A Schur complement for two bosons and an impurity on a tetrahedron

The bonds ⟨ij⟩ are 1–2, 1–3, 1–4, 2–3, 2–4, 3–4. Two bosons hop with amplitude −t and an impurity with −t′. Two bosons on one site have energy U, and each boson on the impurity's site adds V. Enclose the lowest eigenvalue E₀ for
  (a) t = 3; t′ = 3; U = 2; V = 1
  (b) t = 3; t′ = 1; U = 12; V = 3
  (c) t = 3; t′ = 1; U = 3; V = 6

Bounds, including intermediate ones, are rounded outwards (lower ones down, upper ones up). Percentages come from the rounded numbers as printed.

(a) Let ψ depend on the particles' sites, in the order named. No off-diagonal element is positive, so by Perron–Frobenius some ground state is nonnegative and has every symmetry. Up to the site permutations (1 2 3 4) and (1 2), and exchanging the bosons, the amplitudes (with their weights) are ψ₁ on [1,1,1] (4), ψ₂ on [1,1,2] (12), ψ₃ on [1,2,1] (24), ψ₄ on [1,2,3] (24). The weight w counts the configurations that share an amplitude. H is symmetric for the squared norm Σ wψ², and ⟨H⟩ = Σ wψ(Hψ)/Σ wψ². On the amplitudes, H acts as
  (Hψ)₁ = 4ψ₁ − 9ψ₂ − 18ψ₃
  (Hψ)₂ = −3ψ₁ − 4ψ₂ − 6ψ₃ − 12ψ₄
  (Hψ)₃ = −3ψ₁ − 3ψ₂ − 8ψ₃ − 12ψ₄
  (Hψ)₄ = −6ψ₂ − 12ψ₃ − 9ψ₄

Single out ψ₄, which has the lowest diagonal entry. Call its index a, and write Hₐₖ for the coefficient of ψₖ in (Hψ)ₐ. The block Q of the other amplitudes has no positive off-diagonal element. So for any positive vector u, it exceeds the diagonal matrix of the ratios dₖ = (Qu)ₖ/uₖ by a sum of squares. Eliminating those amplitudes then proves H ≥ E, if E is below every dₖ and Σₖ HₐₖHₖₐ/(dₖ − E) ≤ Hₐₐ − E. With u = (1, …, 1) the ratios are −23, −13, −14, and E = −26.23 passes:
  72/(−13 + 26.23) + 144/(−14 + 26.23) ≤ 17.2166 ≤ −9 + 26.23 = 17.23.

With u = (11, 11, 12) the ratios are −271/11, −149/11, −27/2, and E = −26.13 passes:
  72/(−149/11 + 26.13) + 144/(−27/2 + 26.13) ≤ 17.1228 ≤ −9 + 26.13 = 17.13.

For an upper bound, ψ = (7, 7, 8, 8) has Hψ = (−179, −193, −202, −210) and ⟨H⟩ = (−5012 − 16212 − 38784 − 40320)/(196 + 588 + 1536 + 1536) ≤ −26.0186. Second-order perturbation theory, Hₐₐ − Σₖ HₐₖHₖₐ/(Hₖₖ − Hₐₐ), gives −9 − 72/5 − 144 = −167.4, provably too low.

Hence −26.13 ≤ E₀ ≤ −26.0186, a gap of 0.43% of the trial energy's depth below the best unsymmetrized configuration (at 0). Numerically (uncertified) E₀ ≈ −26.0444, so the lower bound has 77% of the slack.

(b) Now
  (Hψ)₁ = 18ψ₁ − 3ψ₂ − 18ψ₃
  (Hψ)₂ = −ψ₁ + 10ψ₂ − 6ψ₃ − 12ψ₄
  (Hψ)₃ = −3ψ₁ − 3ψ₂ − 4ψ₃ − 8ψ₄
  (Hψ)₄ = −6ψ₂ − 8ψ₃ − 7ψ₄

Single out ψ₄. With u = (1, …, 1) the ratios are −3, 3, −10, and E = −18.23 passes:
  72/(3 + 18.23) + 64/(−10 + 18.23) ≤ 11.1679 ≤ −7 + 18.23 = 11.23.

With u = (3, 4, 5) the ratios are −16, 7/4, −41/5, and E = −17.57 passes:
  72/(7/4 + 17.57) + 64/(−41/5 + 17.57) ≤ 10.5571 ≤ −7 + 17.57 = 10.57.

For an upper bound, ψ = (3, 4, 5, 6) has Hψ = (−48, −65, −89, −106) and ⟨H⟩ = (−576 − 3120 − 10680 − 15264)/(36 + 192 + 600 + 864) = −2470/141 ≤ −17.5177. Second-order perturbation theory gives −7 − 72/17 − 64/3 ≈ −32.569, provably too low.

Hence −17.57 ≤ E₀ ≤ −17.5177, a gap of 0.30% of the trial energy's depth below the best unsymmetrized configuration (at 0). Numerically E₀ ≈ −17.5264, so the lower bound has 83% of the slack.

(c) Now
  (Hψ)₁ = 15ψ₁ − 3ψ₂ − 18ψ₃
  (Hψ)₂ = −ψ₁ + ψ₂ − 6ψ₃ − 12ψ₄
  (Hψ)₃ = −3ψ₁ − 3ψ₂ − ψ₃ − 8ψ₄
  (Hψ)₄ = −6ψ₂ − 8ψ₃ − 7ψ₄

Single out ψ₄. With u = (1, …, 1) the ratios are −6, −6, −7, and E = −18.42 passes:
  72/(−6 + 18.42) + 64/(−7 + 18.42) ≤ 11.4014 ≤ −7 + 18.42 = 11.42.

With u = (3, 5, 4) the ratios are −14, −22/5, −7, and E = −18.06 passes:
  72/(−22/5 + 18.06) + 64/(−7 + 18.06) ≤ 11.0575 ≤ −7 + 18.06 = 11.06.

For an upper bound, ψ = (3, 6, 5, 7) has Hψ = (−63, −111, −88, −125) and ⟨H⟩ = (−756 − 7992 − 10560 − 21000)/(36 + 432 + 600 + 1176) = −3359/187 ≤ −17.9625. Second-order perturbation theory gives −7 − 9 − 32/3 ≈ −26.667, provably too low.

Hence −18.06 ≤ E₀ ≤ −17.9625, a gap of 0.54% of the trial energy's depth below the best unsymmetrized configuration (at 0). Numerically E₀ ≈ −17.9705, so the lower bound has 92% of the slack.